Moment hierarchy for a compass-type model on the hexagonal close-packed lattice, K = (1, 1)

Spins 1/2 with Pauli matrices σ = (X, Y, Z) sit on the infinite hexagonal close-packed lattice. Its 3D cell has two sites (A1, A2), and A1(1,0,0) is A1 shifted by (1,0,0) cells. Each cell's twelve bonds form two symmetry classes:
class 1, K₁ = 1: x-bonds A1–A1(1,0,0), A1–A1(0,1,0), A1–A1(1,1,0); y-bonds A2–A2(1,0,0), A2–A2(0,1,0), A2–A2(1,1,0) (in a layer, making sheets)
class 2, K₂ = 1: z-bonds A1–A2, A1–A2(−1,0,0), A1–A2(0,1,0), A1–A2(0,0,1), A1–A2(−1,0,1), A1–A2(0,1,1) (between layers, making a connected net)
H = Σ K σᵞᵢσᵞⱼ counts each bond once. Here γ is the bond's own axis. Bound the ground-state energy per site, e.

Bounds and proved ranges are rounded outwards (lower ends down, upper ends up). Gaps and percentages come from the printed numbers.

Let k₁, k₂ be the means of ⟨σᵞσᵞ⟩ over each class. Then e = 3k₁ + 3k₂. A symmetry that permutes the bonds' axes permutes X, Y and Z with them, by a rotation that includes time reversal if the permutation is odd. Squares give a first bound. Products are symmetrized, so that anticommuting strings cancel, and a string outside H is bounded by ±1.
Call A1 site 0 and A1(1,0,0), A1(−1,0,0), A1(0,1,0), A1(0,−1,0), A1(1,1,0), A1(−1,−1,0), A2, A2(−1,0,0), A2(0,1,0), A2(0,0,1), A2(−1,0,1), A2(0,1,1) sites 1 to 12, with T₁ = X₀X₁+X₀X₂+X₀X₃+X₀X₄+X₀X₅+X₀X₆ and T₂ = Z₀Z₇+Z₀Z₈+Z₀Z₉+Z₀Z₁₀+Z₀Z₁₁+Z₀Z₁₂. For V = 7.2 + 0.9 T₁ + T₂,
  0 ≤ V² = 51.84 + 12.96 T₁ + 14.4 T₂ + 0.81 T₁² + 1.8 T₁T₂ + T₂².
On average T₁ = 6k₁, T₂ = 6k₂, T₁² ≤ 24 + 12k₁, T₁T₂ = 0 and T₂² ≤ 36, so 87.48 k₁ + 86.4 k₂ ≥ −107.28.
Multiplying by 0.03429 gives e ≥ −3.67864 + R, with the remainder R = 0.00032 k₁ + 0.03735 k₂ (rounded away from zero). Since k₁ ≥ −1 and k₂ ≥ −1, R ≥ −0.03767. So e ≥ −3.7164.

Any state bounds e from above. These repeat a unit along the given cell vectors, perhaps with commuting or disjoint gates on top, so that interval arithmetic can evaluate them on the infinite lattice.
optimized unit | repeated by | e ≤
two unentangled spins | (1,0,0) (0,1,0) (0,0,1) | −3 + 10⁻⁶
two spins with 12 commuting gates exp(−iθSᶻSᶻ), one a bond, in local axes | (1,0,0) (0,1,0) (0,0,1) | −3.1064
one 16-site cluster | (2,3,0) (1,0,1) (1,−1,−1) | −3.0656
one 16-site cluster joined by four 4-site gates | (2,0,0) (1,2,−1) (0,2,1) | −3.0876

The matrix ⟨P†Q⟩ over any list of operators is positive semidefinite in every state. A ground state averaged over symmetries keeps its energy, so entries can be equated under translations and 24 point operations, and many vanish or coincide by spin symmetries and time reversal. Optimizing over the remaining entries, or moments, is a semidefinite program, whose dual certificate is verified in interval arithmetic. The list is centred on A1, with 1 included, and reach is the sum of an operator's sites' distances from the centre, in bonds. For example, with A1, A1(1,0,0), A2, A1(−1,0,0) as sites 0 to 3, the matrix's real part includes
P \ Q | X₀ | X₁ | X₃ | iY₀Z₂
X₀ | 1 | k₁ | k₁ | −k₂
X₁ | k₁ | 1 | ⟨X₁X₃⟩ | 0
X₃ | k₁ | ⟨X₁X₃⟩ | 1 | 0
iY₀Z₂ | −k₂ | 0 | 0 | 1

rung | operators added (how many) | moments | e ≥ | relative gap to −3.1064 | uncertified k₁, k₂ | seconds
1 | X, Y, Z to reach 1 (39); H's own bond strings to reach 1 (12) | 14 | −3.4939 | 12% | −0.27, −0.89 | <0.1
2 | X, Y, Z to reach 3 (459); H's own bond strings to reach 4 (228) | 507 | −3.3968 | 9.3% | −0.22, −0.91 | 1
3 | other Pauli strings on bonds to reach 2 (288) | 979 | −3.1238 | 0.56% | −0.08, −0.96 | 3
4 | other Pauli strings on bonds to reach 3 (960); products of spins two steps apart to reach 2 (774) | 4895 | −3.1165 | 0.33% | −0.08, −0.96 | 48

Starting from rung 3's −3.1238, each group of operators is either dropped or extended by one shell, and the extensions' gains were used to choose rung 4:
operators | e ≥ if dropped | next reach (how many) | moments | e ≥ if extended
X, Y, Z | −3.1784 | not run | – | –
H's own bond strings | −3.1238 | not run | – | –
other Pauli strings on bonds | −3.3968 | 3 (960) | 1844 | −3.1222
products of spins two steps apart | absent | 2 (774) | 3147 | −3.1181
Dropping other Pauli strings on bonds costs most, 0.273 or 1569% of that rung's gap. Of the extensions that were run, that of products of spins two steps apart gains most, 0.0057 or 33% of that rung's gap.

Rung 4 raises the −3.7164 worked out above to −3.1165, with a separate certificate that isn't printed. So −3.1165 ≤ e ≤ −3.1064, which is 0.1064 to 0.1165 below the unentangled state's −3. Minimizing and maximizing a mean under rung 3 and e ≤ −3.1064 bounds it too.
symmetry-averaged mean | rung 4, uncertified | best trial state | proved range
k₁ | −0.077 | −0.066 | −0.111 to −0.050
k₂ | −0.962 | −0.970 | −0.986 to −0.924

At other values of K₂, rung 3 and a state with commuting gates, its repeating unit and angles chosen afresh for each row, give these bounds, beside the rung's uncertified means:
K₂ | e ≥ | e ≤ | relative gap | k₁ | k₂
0.25 | −1.2953 | −1.1561 | 12% | −0.32 | −0.46
0.5 | −1.7521 | −1.6839 | 4.1% | −0.19 | −0.78
0.75 | −2.4131 | −2.3849 | 1.2% | −0.11 | −0.93
1.25 | −3.8502 | −3.8378 | 0.32% | −0.06 | −0.97
1.5 | −4.5844 | −4.5747 | 0.21% | −0.05 | −0.98
2 | −6.0643 | −6.0575 | 0.11% | −0.04 | −0.99